6 to 139 fermions held together by springs and a Gaussian core

N identical fermions move in the three-dimensional continuum at zero total momentum, with H = Σpᵢ²/2m + Σv(rᵢⱼ) over all pairs and v(r) = r² + 2 exp(−(r/0.5)²). Units are ħ = m = 1. They have four spin states. Bound the bottom E of the spectrum when these hold 2 + 2 + 1 + 1, 3 + 3 + 3 + 2, 8 + 8 + 8 + 7 or 35 + 35 + 35 + 34 particles.

Bounds are rounded outwards (lower ones down, upper ones up), with each boson energy in the summary rounded up. Gaps come from the printed numbers.

Pairs. At zero total momentum H is the sum over pairs of ap² + v with a = 2/N (Hall–Post), so an even pair is above that operator's lowest even level, and an odd pair above its lowest odd one. Even pairs outnumber odd ones by at most Σ(column − row) over the Young diagram whose columns are the spin populations.
Stars. H is also half the sum, over each choice of a central particle, of the others moving independently around it in ap² + v with a = 1/(N − 1) (Lévy-Leblond). They must fill its levels by Pauli's rule. Let Fₙ be the sum of the lowest n states; labels such as 1p count the levels within a partial wave. A spin state with n particles then contributes [(N − n)Fₙ + nFₙ₋₁]/2.
Upper bounds come from determinants of oscillator orbitals, the lowest being exp(−r²/2s), filled in the order x, y, z, xx, xy, xz, yy, …. With Q quanta, their internal kinetic energy is (Q + (3/2)(N − 1))/2s, and their potential energy is a sum of Talmi integrals Iₖ, the means of v in the densities r²ᵏ exp(−r²/2s). As v is convex in r², any tangent α + λr² lies below it, and that solvable problem bounds E from the same side (envelope theory).

N = 2 + 2 + 1 + 1. At a = 1/3 the even and odd levels are at least 2.016 and 2.978. The diagram gives 5, so at least 5 of the 15 pairs are odd, and E ≥ 10 × 2.016 + 5 × 2.978 ≥ 35.05. At a = 1/5 the lowest states are at or above 1.692 (1s) and 2.370 (1p ×3), so E ≥ 4 F₂ + 7 F₁ = 4 × 4.062 + 7 × 1.692 ≥ 28.09. The determinant has Q = 2 and ⟨H⟩ = 4.75/s + (39/4)I₀ + (9/2)I₁ + (3/4)I₂. At s = 0.324, I₀, I₁, … ≈ 1.266, 1.702, 2.291, so ⟨H⟩ ≈ 14.66 + 21.72 and E ≤ 36.38. The tangent at r = 1.07 has α ≈ 0.1145 and λ ≈ 0.9179, so E ≥ 15α + 9.5√(12λ) ≥ 33.24.

N = 3 + 3 + 3 + 2. At a = 2/11 the even and odd levels are at least 1.642 and 2.275. The diagram gives 5, so at least 25 of the 55 pairs are odd, and E ≥ 30 × 1.642 + 25 × 2.275 ≥ 106.1. At a = 1/10 the lowest states are at or above 1.391 (1s) and 1.791 (1p ×3), so E ≥ 12 F₃ + 9 F₂ + F₁ = 12 × 4.973 + 9 × 3.182 + 1 × 1.391 ≥ 89.7. The determinant has Q = 7 and ⟨H⟩ = 11/s + (51/2)I₀ + (41/2)I₁ + 9I₂. At s = 0.247, I₀, I₁, … ≈ 1.1306, 1.3659, 1.7730, so ⟨H⟩ ≈ 44.53 + 72.79 and E ≤ 117.4. The tangent at r = 1.01 has α ≈ 0.1717 and λ ≈ 0.8648, so E ≥ 55α + 22√(22λ) ≥ 105.4.

N = 8 + 8 + 8 + 7. At a = 2/31 the even and odd levels are at least 1.261 and 1.536. The diagram gives −60, so on average at least 262.5 of the 465 pairs are odd, and E ≥ 202.5 × 1.261 + 262.5 × 1.536 ≥ 658.5. At a = 1/30 the lowest states are at or above 1.121 (1s), 1.269 (1p ×3) and 1.499 (1d ×5), so E ≥ 34.5 F₈ + 24 F₇ + 3.5 F₆ = 34.5 × 10.924 + 24 × 9.425 + 3.5 × 7.926 ≥ 630.8. The determinant has Q = 42 and ⟨H⟩ = 43.5/s + (3921/32)I₀ + (3035/16)I₁ + (307/8)I₂ + (1169/16)I₃ + (1323/32)I₄. At s = 0.158, I₀, I₁, … ≈ 1.0611, 1.0493, 1.2205, 1.4726, 1.7603, so ⟨H⟩ ≈ 275.3 + 556.3 and E ≤ 831.6. The tangent at r = 0.925 has α ≈ 0.2886 and λ ≈ 0.7390, so E ≥ 465α + 87√(62λ) ≥ 723.0.

N = 35 + 35 + 35 + 34. At a = 2/139 the even and odd levels are at least 1.003 and 1.066. The diagram gives −2139, so at least 5865 of the 9591 pairs are odd, and E ≥ 3726 × 1.003 + 5865 × 1.066 ≥ 9989. At a = 1/138 the lowest states are at or above 0.938 (1s), 0.968 (1p ×3), 1.025 (1d ×5), 1.105 (1f ×7), 1.203 (1g ×9), 1.262 (2s), 1.300 (2p ×3) and 1.315 (1h ×11), so E ≥ 156 F₃₅ + 105 F₃₄ + 17 F₃₃ = 156 × 40.581 + 105 × 39.266 + 17 × 37.951 ≥ 11098. The determinant has Q = 416 and ⟨H⟩ = 311.5/s + ⟨V⟩. At s = 0.084, ⟨H⟩ ≈ 3708.3 + 10572.2 and E ≤ 14281. The tangent at r = 0.852 has α ≈ 0.42803 and λ ≈ 0.56140, so E ≥ 9591α + 623√(278λ) ≥ 11888.

Summary. The first bound puts every pair in the even level. The gap is between the best lower bound and the upper one, relative to the trial state's kinetic energy.
N | no Pauli rule | parity | stars | envelope | upper bound | gap
2 + 2 + 1 + 1 | 30.24 | 35.05 | 28.09 | 33.24 | 36.38 | 9.1% (parity)
3 + 3 + 3 + 2 | 90.3 | 106.1 | 89.7 | 105.4 | 117.4 | 25% (parity)
8 + 8 + 8 + 7 | 586.3 | 658.5 | 630.8 | 723.0 | 831.6 | 39% (envelope)
35 + 35 + 35 + 34 | 9619 | 9989 | 11098 | 11888 | 14281 | 65% (envelope)
Subtracting the energy of a Gaussian state of as many bosons proves that antisymmetry costs at least 35.05 − 30.51 = 4.54 for N = 6, 106.1 − 91.9 = 14.2 for N = 11, 723.0 − 611.9 = 111.1 for N = 31 and 11888 − 10786 = 1102 for N = 139.